Stacking of close-packed layers, with J₁, J₂, J₃ and K

An infinite stack of close-packed layers has each layer in position A, B or C, unlike the one below. Let σᵢ = +1 if the step to layer i is A→B, B→C or C→A, and −1 otherwise. The energy is the sum over i of w = −J₁σᵢ₋₁σᵢ − J₂σᵢ₋₂σᵢ − J₃σᵢ₋₃σᵢ − Kσᵢ₋₃σᵢ₋₂σᵢ₋₁σᵢ. Bound the least energy per layer, E₀, over all sequences, for (J₁, J₂, J₃, K) = (4, −1, −1, 2) and (1, 4, −5, −3).

Call a layer h if its two neighbours have the same position, and c otherwise. Then σ changes sign exactly at the h layers, so the letters fix every term. A sequence is a walk v → v′ on 4 states, the last two symbols, and w(x) is the cost of appending x. For any function u, u(v′) − u(v) telescopes, so E₀ ≥ min [w + u(v′) − u(v)] over all steps. Any cycle's mean cost is an upper bound, and the best u reaches the minimum mean cycle.

For (4, −1, −1, 2), no step is cheaper than appending c to ch, so E₀ ≥ −4 − 1 − 1 − 2 = −8. Let fₖ(v) = min [w + fₖ₋₁(v′)], with f₀ = 0, be the least cost of k steps from v.

v | w(c) | w(h) | f₁ | f₂ | f₃ | f₄
cc | −4 | 4 | −4 | −8 | −12 | −16
ch | −8 | 8 | −8 | −10 | −14 | −18
hc | −2 | 2 | −2 | −6 | −10 | −14
hh | −2 | 2 | −2 | −4 | −8 | −12

Cutting the walk into free pieces of k steps gives E₀ ≥ min fₖ/k = −8, −5, −14/3, −9/2. Karp's algorithm finds the cycle (c) = 3C, which gives E₀ ≤ −4, leaving gaps of 60%, 15%, 10%, 7.5%. Gaps are relative to the full range of the energy per layer, from the minimum to the maximum mean cycle, 20/3. Take u = min [fₖ + 4k] over k = 0 to 4. Then no excess Δ = w + u(v′) − u(v) + 4 is negative:

v | u | Δ(c) | Δ(h)
cc | 0 | 0 | 4
ch | −4 | 0 | 16
hc | 0 | 2 | 2
hh | 0 | 2 | 6

Δ vanishes along cc → cc, which repeats (c), the polytype 3C with layers ABC, so E₀ = −J₁ − J₂ − J₃ − K = −4. No other cycle ties. A cheapest fault, …(c) hcc (c)…, pays 4 on cc → ch and 2 on hc → cc, or 6 in all. Now vary K alone. As E₀ is concave, certificates at the crossings and limits (not shown) prove the whole table.

a ground state | E₀ | range
(cchh) = 12R | K | K ≤ −4
(cch) = 6H | (K − 8)/3 | −4 ≤ K ≤ 1/2
(c) = 3C | −2 − K | K ≥ 1/2

For (1, 4, −5, −3), no step is cheaper than appending c to hc, so E₀ ≥ −1 − 4 − 5 − 3 = −13.

v | w(c) | w(h) | f₁ | f₂ | f₃ | f₄
cc | 3 | −3 | −3 | −4 | −15 | −18
ch | 1 | −1 | −1 | −12 | −15 | −16
hc | −13 | 13 | −13 | −16 | −17 | −28
hh | 5 | −5 | −5 | −10 | −15 | −20

So E₀ ≥ min fₖ/k = −13, −8, −17/3, −7. Karp's algorithm finds the cycle (h) = 2H, which gives E₀ ≤ −5, leaving gaps of 67%, 25%, 5.6%, 17%. Gaps are relative to the full range, 12. Take u = min [fₖ + 5k] over k = 0 to 4. Then no excess Δ = w + u(v′) − u(v) + 5 is negative:

v | u | Δ(c) | Δ(h)
cc | 0 | 8 | 0
ch | −2 | 0 | 6
hc | −8 | 0 | 24
hh | 0 | 2 | 0

Δ vanishes along hh → hh, which repeats (h), the polytype 2H with layers AB, so E₀ = J₁ − J₂ + J₃ − K = −5. The only other such cycle, (cch) = 6H, shares no state with it, so there is no residual entropy. Now vary K alone.

a ground state | E₀ | range
(cchh) = 12R | K | K ≤ −6
(cch) = 6H | (K − 12)/3 | −6 ≤ K ≤ −3
(h) = 2H | −8 − K | K ≥ −3